Sums of squares for a spin-½ chain with XZX, XZ and ZX terms

Each site n ∈ ℤ has a spin ½, with Pauli matrices Xₙ, Yₙ, Zₙ, and

H = Σₙ [−XₙZₙ₊₁Xₙ₊₂ + 0.5 (XₙZₙ₊₁ + ZₙXₙ₊₁)].

Bound the ground-state energy per site, e, by writing H as a constant plus squares.

Bounds are rounded outwards (lower ones down, upper ones up), but values after ≈ are rounded to the nearest. Gaps come from the printed numbers.

Term by term, e ≥ −2. Anticommuting terms do better, with a term shared among its translates where that helps: (0.25X₁Z₂ + 0.25X₂Z₃)² = 0.125 and (−X₁Z₂X₃ + 0.5Z₃X₄)² = 1.25, so e ≥ −√0.125 − √1.25 ≥ −1.472.

A square A†A has a nonnegative mean, and a Pauli string's lies in [−1, 1]. Write ≃ for equality once summed over translates.
A = 3 + X₁Z₂ + Z₄X₅ − 2X₂Z₃X₄ has A†A = 15 + 6X₁Z₂ + 6Z₄X₅ − 12X₂Z₃X₄ + 2X₁Z₂Z₄X₅ ≃ 15 + 6X₁Z₂ + 6Z₁X₂ − 12X₁Z₂X₃ + 2X₁Z₂Z₄X₅.
The summand of H is then ≃ (1/12) A†A − 5/4 − (1/6) X₁Z₂Z₄X₅, so e ≥ −5/4 − 1/6 = −17/12 ≈ −1.4167.

A better choice:
B = 12 + X₂ + 8X₁Z₂ − 9X₂Z₃X₄ has B†B = 290 + 24X₂ + 192X₁Z₂ − 18Z₃X₄ − 216X₂Z₃X₄ ≃ 290 + 24X₁ + 192X₁Z₂ − 18Z₁X₂ − 216X₁Z₂X₃.
C = 12 + X₂ + 3Z₂X₃ + 6Z₃X₄ − 8X₁Z₂X₃ has C†C = 254 − 48X₁ + 24X₂ + 72Z₂X₃ + 144Z₃X₄ − 192X₁Z₂X₃ + 12X₂Z₃X₄ ≃ 254 − 24X₁ + 216Z₁X₂ − 180X₁Z₂X₃.
The summand of H is then ≃ (1/396) B†B + (1/396) C†C − 136/99 + (1/66) X₁Z₂, so e ≥ −136/99 − 1/66 = −25/18 ≈ −1.3889.

A better choice:
D = 3X₂ + 4Z₂ + 7X₃ − 7iX₁Y₂ − 10X₁Z₂ − 5X₁X₃ − 2iY₁X₃ has D†D = 252 − 150X₁ − 20Z₁ + 140X₂ − 56X₁X₂ + 42X₁Z₂ + 42X₂X₃ + 156Z₂X₃ − 30X₁X₂X₃ − 180X₁Z₂X₃ − 40Z₁Z₂X₃ ≃ 252 − 10X₁ − 20Z₁ − 14X₁X₂ + 42X₁Z₂ + 156Z₁X₂ − 30X₁X₂X₃ − 180X₁Z₂X₃ − 40Z₁Z₂X₃.
E = 4 + 2iY₂ − 6X₃ + 6iX₁Y₂ + 10X₁Z₂ + 2X₁X₃ − 3X₁Z₂X₃ has E†E = 205 + 120X₂ − 12Z₂ − 108X₃ + 40X₁X₂ + 116X₁Z₂ − 36X₂X₃ + 40Z₂X₃ + 16X₁X₃ − 12X₁X₂X₃ − 144X₁Z₂X₃ ≃ 205 + 12X₁ − 12Z₁ + 4X₁X₂ + 116X₁Z₂ + 40Z₁X₂ + 16X₁X₃ − 12X₁X₂X₃ − 144X₁Z₂X₃.
F = 2 − 10X₂ + 2iY₂ + 5Z₂ + X₃ + 6iX₁Y₂ + 9Z₃X₄ − 5X₁X₃ − X₁Z₂X₃ has F†F = 277 + 14X₁ − 20X₂ + 70Z₂ + 4X₃ + 60X₁X₂ + 118X₁Z₂ − 32X₂X₃ + 10Z₂X₃ + 36Z₃X₄ − 30X₁X₃ + 96X₁X₂X₃ − 54X₁Z₂X₃ − 180X₂Z₃X₄ + 90Z₂Z₃X₄ ≃ 277 − 2X₁ + 70Z₁ + 28X₁X₂ + 118X₁Z₂ + 46Z₁X₂ − 30X₁X₃ + 96X₁X₂X₃ − 234X₁Z₂X₃ + 90Z₁Z₂X₃.
The summand of H is then ≃ 0.00228 D†D + 0.00244 E†E + 0.00102 F†F − 1.3573 − 0.00444 X₁ + 0.00348 Z₁ − 0.0064 X₁X₂ + 0.00084 X₁Z₂ − 0.0002 Z₁X₂ − 0.00844 X₁X₃ − 0.00024 X₁X₂X₃ + 0.00044 X₁Z₂X₃ − 0.0006 Z₁Z₂X₃, so e ≥ −1.38238, after subtracting the sizes of the leftover strings.

Matrix-product states of bond dimension χ give e ≤ −1.33720 (χ = 2) and −1.337300 (χ = 4 to 32). From its unrounded means, the best has ⟨D†D⟩ = 2.8, ⟨E†E⟩ = 2.06 and ⟨F†F⟩ = 8.36. With their weights these contribute 0.0064 + 0.0050 + 0.0085 = 0.0199 to its excess of about 0.0451 over −1.38238, and the leftover strings the rest. The best product state found has −1.000000, which puts the correlation energy at about 0.337300. Gaps to −1.337300 below are fractions of that.

A semidefinite program finds the best squares built from all strings, of limited length, in a window of sites, with leftover terms of H bounded by their size:

most factors | most sites spanned | window | strings | e ≥ | gap | time
1 | 1 | 4 | 13 | −2 | 196% | 0.01 s
1 | 1 | 12 | 37 | −2 | 196% | 0.02 s
2 | 2 | 4 | 40 | −1.3430 | 1.7% | 0.03 s
2 | 2 | 10 | 112 | −1.33829 | 0.29% | 0.3 s
2 | 3 | 6 | 100 | −1.337335 | 0.010% | 0.2 s
3 | 3 | 4 | 112 | −1.33813 | 0.25% | 0.1 s
3 | 3 | 6 | 208 | −1.337329 | 0.0086% | 2 s
2 | 3 | 10 | 184 | −1.337315 | 0.0044% | 2 s

So −1.337315 ≤ e ≤ −1.337300. The lower bound comes from the row (2, 3, 10), by a separate certificate that is not printed. The row (2, 3, 6) falls from −1.337335 to −1.337359 when the squares may not use XₙXₙ₊₂ anywhere, −1.337357 without Zₙ, −1.337347 without Xₙ, −1.337346 without YₙXₙ₊₁ and −1.337346 without XₙYₙ₊₁. Dropping ZₙXₙ₊₁, XₙZₙ₊₁ or Yₙ alone costs at most 0.000011. Other strings, which it uses no more than these, were not tested.

uncertified mean | best row's optimum | trial state
XₙZₙ₊₁Xₙ₊₂ | 0.824 | 0.824
XₙZₙ₊₁ | −0.513 | −0.513
ZₙXₙ₊₁ | −0.513 | −0.513
Xₙ | −0.508 | −0.508
Zₙ | 0.300 | 0.300
XₙXₙ₊₁ | 0.142 | 0.142
XₙXₙ₊₂ | 0.287 | 0.286
XₙXₙ₊₁Xₙ₊₂ | −0.027 | −0.027
ZₙZₙ₊₁Xₙ₊₂ | −0.071 | −0.071